Inner projections for two electrons on a 3-sphere

Two electrons on the surface of a 3-sphere in ℝ⁴ have H = −½(∇₁² + ∇₂²) + V, with V = 10/r along the chord r, for unit radius. For a radius of 10 bohr the energy is E/100 hartree. E is the lowest level of symmetry ¹D°, whose states are functions of r times (x₁y₂ − x₂y₁)(z₁ − z₂) + (x₁z₂ − x₂z₁)(y₁ − y₂).

Bounds are rounded outwards (lower ones down, upper ones up). Gaps come from the printed numbers.

Write the state as f(r) times the free state with orbital momenta 1 and 2. On f, H = 11/2 + K + V, and means ⟨…⟩ have the weight r⁶(4 − r²)^(3/2) on [0, 2]. Here Krᵏ = ¼k(k + 10) rᵏ − k(k + 5) rᵏ⁻², so Kr = −6/r + (11/4)r and Kr² = −14 + 6r². Its levels are 0, 6, 14, 24, … ⟨Krᵏ⟩ = 0 and ⟨r⟩ = μ = (16384/3465)/π ≈ 1.505105 give ⟨r⁻¹⟩ = (11/24)μ, ⟨r²⟩ = 7/3, ⟨r³⟩ = (32/13)μ, ⟨r⁴⟩ = 6 and ⟨r⁵⟩ = (256/39)μ.

Schwarz's inequality gives V ≥ |g⟩⟨g|/⟨g²/V⟩ for any g. Choosing g = (K − ε)f makes this weaker repulsion solvable: it lifts as many of K's levels above ε as the quadratic form G = ⟨fg⟩ + ⟨g²/V⟩ has negative directions. Try f = 1 + (5/3)r, with Kf = −10/r + (55/12)r and 1/V = r/10:
⟨f²⟩ = ⟨1 + (10/3)r + (25/9)r²⟩ = 1 + (10/3)μ + 175/27 = 202/27 + (10/3)μ
⟨f Kf⟩ = ⟨−10/r − 50/3 + (55/12)r + (275/36)r²⟩ = −(55/12)μ − 50/3 + (55/12)μ + 1925/108 = 125/108
⟨rf²⟩ = ⟨r + (10/3)r² + (25/9)r³⟩ = μ + 70/9 + (800/117)μ = 70/9 + (917/117)μ
⟨rf Kf⟩ = ⟨−10 − (50/3)r + (55/12)r² + (275/36)r³⟩ = −10 − (50/3)μ + 385/36 + (2200/117)μ = 25/36 + (250/117)μ
⟨r(Kf)²⟩ = ⟨100/r − (275/3)r + (3025/144)r³⟩ = (275/6)μ − (275/3)μ + (6050/117)μ = (1375/234)μ.
So G ≈ 2.04182 − 13.2806ε + 1.95742ε², negative from 0.157 to 6.627. K's next level is 6, so this proves only E − 11/2 ≥ 6. This f has the exact cusp, so (K + V)f = 50/3 + (55/12)r, with mean 6.65661 and variance 0.234. Temple's bound would need a mean below the free level 6.

At ε = 6.625, two levels must be lifted:
f = 1 + 0.12r − 0.48r²
g = −0.72/r + 0.095 − 0.465r + 0.3r²
⟨fg⟩ ≈ −0.09093
⟨g²/V⟩ ≈ 0.02555;
f = 1 + 1.5r + 0.78r²
g = −9/r − 17.545 − 5.8125r − 0.4875r²
⟨fg⟩ ≈ ⟨−9/r − 31.045 − 39.15r − 22.89135r² − 5.265r³ − 0.38025r⁴⟩ ≈ −171.3792
⟨g²/V⟩ ≈ ⟨8.1/r + 31.581 + 41.2452r + 21.27356r² + 5.089153r³ + 0.5667188r⁴ + 0.02376563r⁵⟩ ≈ 171.3752.
G ≈ [[−0.06538, 0.000250], [0.000250, −0.0040]] is negative definite, so E − 11/2 ≥ 6.625. Bazley's projection on 1, 2, 4, 8 and 16 of K's eigenfunctions gives 6.000, 6.6238, 6.62502, 6.6251474 and 6.62515301.

Building f from the first n of 1, r, r², …, with Rayleigh–Ritz in the same, encloses E − 11/2. Gaps are relative to V's shift of this level, about 6.63.
n | lower | upper | gap | time
2 | 6.6200 | 6.6282 | 0.12% | 8 ms
3 | 6.6251524 | 6.6251536 | 1.8×10⁻⁵% | 10 ms
4 | 6.6251531789 | 6.6251531814 | 3.8×10⁻⁸% | 10 ms
So 12.1251531789 ≤ E ≤ 12.1251531814.